The order of the low levels of HeH₅⁵⁺ (regular octahedron, R = 1 bohr)

Two electrons move in the continuum around fixed nuclei: He and H(1) are the poles of a regular octahedron with every edge R, and H(2), H(3), H(4) and H(5) go round its equator, where R = 1. In atomic units Ĥ = h₁ + h₂ + 1/r₁₂, with h = −∇²/2 − 2/r_He − 1/r_H(1) − 1/r_H(2) − 1/r_H(3) − 1/r_H(4) − 1/r_H(5). Energies omit the nuclear repulsion, 8·1/1 + 4·2/1 + 2·1/1.4142 + 2/1.4142 ≈ 18.828. The point group is C4v, with He at (0, 0, 0.61), H(1) at (0, 0, −0.81) and H(2) at (0.71, 0, −0.10) and the others placed by symmetry. Levels are numbered 1¹A₁, 2¹A₁, … in each sector. How much of their order can be proved?

Bounds are rounded outwards (lower ones down, upper ones up). Gaps come from the printed numbers.

The states of h below −1.22 are counted by the eigenvalues above 1 of its Birman–Schwinger kernel. Expanding that in 1710 Sturmians, with a bound on the rest, shows that eigenvalue number 30 is at most 0.933, so there are only 29: 9×a₁ + 7×e + 3×b₁ + 3×b₂. Gaussian orbitals |i⟩ approximate those, and 2×a₁ + b₁ + e + b₂ more allow for correlation. Bounds on their residuals prove h ≥ Σ eᵢ|i⟩⟨i| − 1.22(1 − P), where P projects on all 35. These are the main ones used below, with their radius about the centre of charge, their mean inverse distance from each kind of centre (which shows where they sit) and their e:

orbital | √⟨r²⟩ | ⟨1/r_He⟩ | ⟨1/r_H(1)⟩ | ⟨1/r_H(2)⟩ | e
1a₁ | 0.773 | 1.77 | 1.02 | 1.21 | −7.191
2a₁ | 1.04 | 1.49 | 1.33 | 0.97 | −4.977
1e | 1.12 | 0.95 | 0.86 | 1.09 | −4.499
3a₁ | 1.77 | 0.79 | 0.63 | 0.68 | −3.121
4a₁ | 1.5 | 0.89 | 1.06 | 0.78 | −2.922
1b₁ | 1.6 | 0.69 | 0.66 | 0.83 | −2.725
2e | 1.7 | 0.72 | 0.69 | 0.67 | −2.582
1b₂ | 1.8 | 0.63 | 0.60 | 0.68 | −2.508

Without repulsion a configuration has its bare energy, the sum of its e. A state with an electron outside P is only known to lie above −7.191 − 1.22 = −8.411, a ceiling on every bound from these orbitals. Bazley's projection restores part of the repulsion: by Cauchy–Schwarz, 1/r₁₂ is at least the operator that is (Q r₁₂ Q)⁻¹ on a set Q of configurations and 0 elsewhere, so that replacement lowers every level. Here Q holds all 1225 products, and the true Ĥ in the same space gives upper bounds (53 s). Each gap is relative to the level's distance below the one-electron ion at −7.190.

level | leading configuration (uncertified) | its bare energy | lower | upper | gap
1¹A₁ | (1a₁)² 98% | −7.191 − 7.191 = −14.382 | −13.221 | −13.137 | 1.4%
1³A₁ | 1a₁ 2a₁ over 99% | −7.191 − 4.977 = −12.168 | −11.385 | −11.357 | 0.67%
2¹A₁ | 1a₁ 2a₁ 96% | −7.191 − 4.977 = −12.168 | −11.063 | −10.932 | 3.5%
1³E | 1a₁ 1e 99% | −7.191 − 4.499 = −11.690 | −10.919 | −10.888 | 0.84%
1¹E | 1a₁ 1e 97% | −7.191 − 4.499 = −11.690 | −10.708 | −10.609 | 2.9%
2³A₁ | 1a₁ 3a₁ 98% | −7.191 − 3.121 = −10.312 | −9.709 | −9.690 | 0.76%
3¹A₁ | 1a₁ 3a₁ 95% | −7.191 − 3.121 = −10.312 | −9.624 | −9.569 | 2.3%
4¹A₁ | 1a₁ 4a₁ 81% | −7.191 − 2.922 = −10.113 | −9.453 | −9.419 | 1.5%
3³A₁ | 1a₁ 4a₁ 97% | −7.191 − 2.922 = −10.113 | −9.447 | −9.413 | 1.5%
1³B₁ | 1a₁ 1b₁ 97% | −7.191 − 2.725 = −9.916 | −9.277 | −9.247 | 1.5%
1¹B₁ | 1a₁ 1b₁ 94% | −7.191 − 2.725 = −9.916 | −9.265 | −9.232 | 1.6%
2¹E | 1a₁ 2e 90% | −7.191 − 2.582 = −9.773 | −9.171 | −9.145 | 1.3%
2³E | 1a₁ 2e 97% | −7.191 − 2.582 = −9.773 | −9.168 | −9.144 | 1.2%
1³B₂ | 1a₁ 1b₂ 97% | −7.191 − 2.508 = −9.699 | −9.113 | −9.090 | 1.2%
1¹B₂ | 1a₁ 1b₂ 95% | −7.191 − 2.508 = −9.699 | −9.109 | −9.083 | 1.4%

The same calculation puts every other level at −9.020 or above, so exactly 6·1 + 2·2 + 5·3 + 2·6 = 37 states lie lower, counting each level's spin and spatial degeneracy. The proved order is 1¹A₁ < 1³A₁ < 2¹A₁ < 1³E < 1¹E < 2³A₁ < 3¹A₁ < {4¹A₁, 3³A₁} < {1³B₁, 1¹B₁} < {2¹E, 2³E} < {1³B₂, 1¹B₂}, with overlapping enclosures in braces.

Separate Temple–Lehmann bounds with correlated Gaussians narrow 1¹A₁ to [−13.1463689, −13.1462910], 1³A₁ to [−11.360508, −11.360274], 2¹A₁ to [−10.9535, −10.9519] and 1³E to [−10.892447, −10.892089].

Where one configuration makes up at least half of both a triplet and a singlet of the same symmetry, the best of these enclosures test Hund's rule. The means are those of the pure configuration in each spin:

configuration | levels | ⟨r₁₂⟩ | ⟨1/r₁₂⟩ | singlet − triplet | lower level
1a₁ 2a₁ | 1³A₁, 2¹A₁ | 1.38, 1.02 | 0.827, 1.31 | [0.406774, 0.408608] | triplet
1a₁ 1e | 1³E, 1¹E | 1.40, 1.13 | 0.819, 1.15 | [0.184089, 0.283447] | triplet
1a₁ 3a₁ | 2³A₁, 3¹A₁ | 1.80, 1.74 | 0.644, 0.800 | [0.066, 0.140] | triplet
1a₁ 4a₁ | 3³A₁, 4¹A₁ | 1.62, 1.59 | 0.725, 0.832 | [−0.040, 0.028] | undecided
1a₁ 1b₁ | 1³B₁, 1¹B₁ | 1.68, 1.66 | 0.695, 0.760 | [−0.018, 0.045] | undecided
1a₁ 2e | 2³E, 2¹E | 1.78, 1.76 | 0.659, 0.716 | [−0.027, 0.023] | undecided
1a₁ 1b₂ | 1³B₂, 1¹B₂ | 1.83, 1.82 | 0.635, 0.676 | [−0.019, 0.030] | undecided